Sturmian bounds for H₄³⁺ as a piece of the simple cubic lattice

Nuclei 1–4, each of charge 1, are fixed at (0,0,0), (0,0,1), (0,1,1) and (1,1,1), in units of 3. An electron in ℝ³, at distances r₁, …, r₄ from them, has H = −½Δ − 1/r₁ − 1/r₂ − 1/r₃ − 1/r₄ in atomic units. We enclose its ground energy E.

Bounds are rounded outwards (lower ones down, upper ones up), and the ratios Mv/v up for E's lower bound and down for its upper one. Gaps and percentages of −E come from the printed bounds.

The point group C₂ makes the sites within {1,4} and {2,3} equivalent. The table gives the distances Rᵢⱼ, the potential of the other charges Zⱼ, and ⟨H⟩ (rounded up) in each nucleus's own 1s orbital. Distances, overlaps and matrices are shown rounded, but used unrounded.
site | to 1 | to 2 | to 3 | to 4 | Σ Zⱼ/Rᵢⱼ | 1s energy
1 | 0 | 3 | 4.24 | 5.20 | 0.761 | −1.25
2 | 3 | 0 | 3 | 4.24 | 0.902 | −1.39
Site 2 gives E ≤ −1.39, and merging all 4 units of charge gives E ≥ −8.

In the inner product of −½Δ + k²/2, k/rᵢ = Σₙ Pᵢₙ/n, where Pᵢₙ projects on the n² Sturmians of shell n about site i (hydrogen orbitals, all with exponent k). So H ≥ −k²/2 exactly when K = Σ ZᵢPᵢₙ/n is at most k (Birman–Schwinger). Past shell N, replacing 1/n by 1/(N+1) raises K and gives a lower bound on E, while replacing it by 0 gives an upper bound. As Σₙ Pᵢₙ = 1, either leaves a finite matrix.

For N = 1, K ≤ 2 + ½Σ ZᵢPᵢ₁, and that sum's nonzero eigenvalues are those of Mᵢⱼ = S(Rᵢⱼ)Zⱼ, with the overlap S(R) = (1+kR)e^(−kR). For a positive v, the top one lies between the least and greatest (Mv)ᵢ/vᵢ (Collatz–Wielandt). At k = 2.55, S(3) = 0.0041 and the rest are under 0.0005. With v = 1 the greatest ratio is 1.009. So K ≤ 2 + 1.009/2 ≤ 2.55, and E ≥ −3.25125.
For the upper bound, K ≥ Σ ZᵢPᵢ₁. At k = 1.2, S(3) = 0.126, S(4.24) = 0.037 and S(5.20) = 0.014. Here are M, with its columns summed over equivalent sites, and a v:
M | 1,4 | 2,3 | v | Mv/v
1 | 1.014 | 0.163 | 1 | 1.340
2 | 0.163 | 1.126 | 2 | 1.207
So K reaches 1.207 ≥ 1.2, and E ≤ −0.72.

More shells, with k tuned, give these bounds in interval arithmetic. Only functions invariant under C₂ are needed, as the ground state is positive.
N | functions | tail 4/(N+1) | lower | upper | gap/(−E) | time
1 | 2 | 2 | −3.14 | −0.75 | 157% | 20 ms
2 | 10 | 4/3 | −2.05 | −0.99 | 69% | 20 ms
3 | 28 | 1 | −1.69 | −1.26 | 28% | 20 ms
4 | 60 | 4/5 | −1.59 | −1.42 | 11% | 30 ms
6 | 182 | 4/7 | −1.546 | −1.503 | 2.8% | 80 ms
8 | 408 | 4/9 | −1.536 | −1.516 | 1.3% | 0.2 s
12 | 1300 | 4/13 | −1.5309 | −1.5245 | 0.42% | 4.1 s
13 | 1638 | 2/7 | −1.5304 | −1.5253 | 0.33% | 4.4 s
From N = 8 to 13 the gap falls like N^−2.8. The upper bound passes site 2's −1.39 by N = 4. An uncertified Ritz calculation in 208 Gaussians gives −1.5284.

A cut only misprices the weight beyond it. Here, uncertified, are the N = 13 trial state's weights ⟨Pᵢₙ⟩ in percent, the Gaussians' ⟨1/rᵢ⟩ = −∂E/∂Zᵢ, and the same derivative of the N = 2 lower bound.
site | n=1 | 2 | 3 | 4 | 5 | 6 | n>6 | ⟨1/rᵢ⟩ | at N=2
1 | 6.2 | 10.4 | 22.4 | 29.1 | 16.7 | 5.5 | 9.7 | 0.352 | 0.816
2 | 32.3 | 23.9 | 20.6 | 13.1 | 4.7 | 1.7 | 3.7 | 0.630 | 1.10
So ⟨−½Δ⟩ ≈ −1.528 + 2×0.352 + 2×0.630 ≈ 0.44. Cutting only some sites from 8 shells to 2 drops the lower bound from −1.536 to −1.814 for {1,4} (18% of −E) and −1.674 for {2,3} (9.0%).

Multiplying every length by t, at N = 8, with the nuclear repulsion U ≥ 1.663/t:
t | E | gap/(−E) | E + U at least
0.25 | [−3.8303, −3.8255] | 0.13% | 2.82
0.5 | [−2.4931, −2.4851] | 0.32% | 0.832
0.75 | [−1.883, −1.870] | 0.70% | 0.334
1 | [−1.536, −1.516] | 1.3% | 0.127
1.25 | [−1.318, −1.286] | 2.5% | 0.0124
1.5 | [−1.173, −1.126] | 4.2% | −0.0644
2 | [−1.011, −0.917] | 10% | −0.180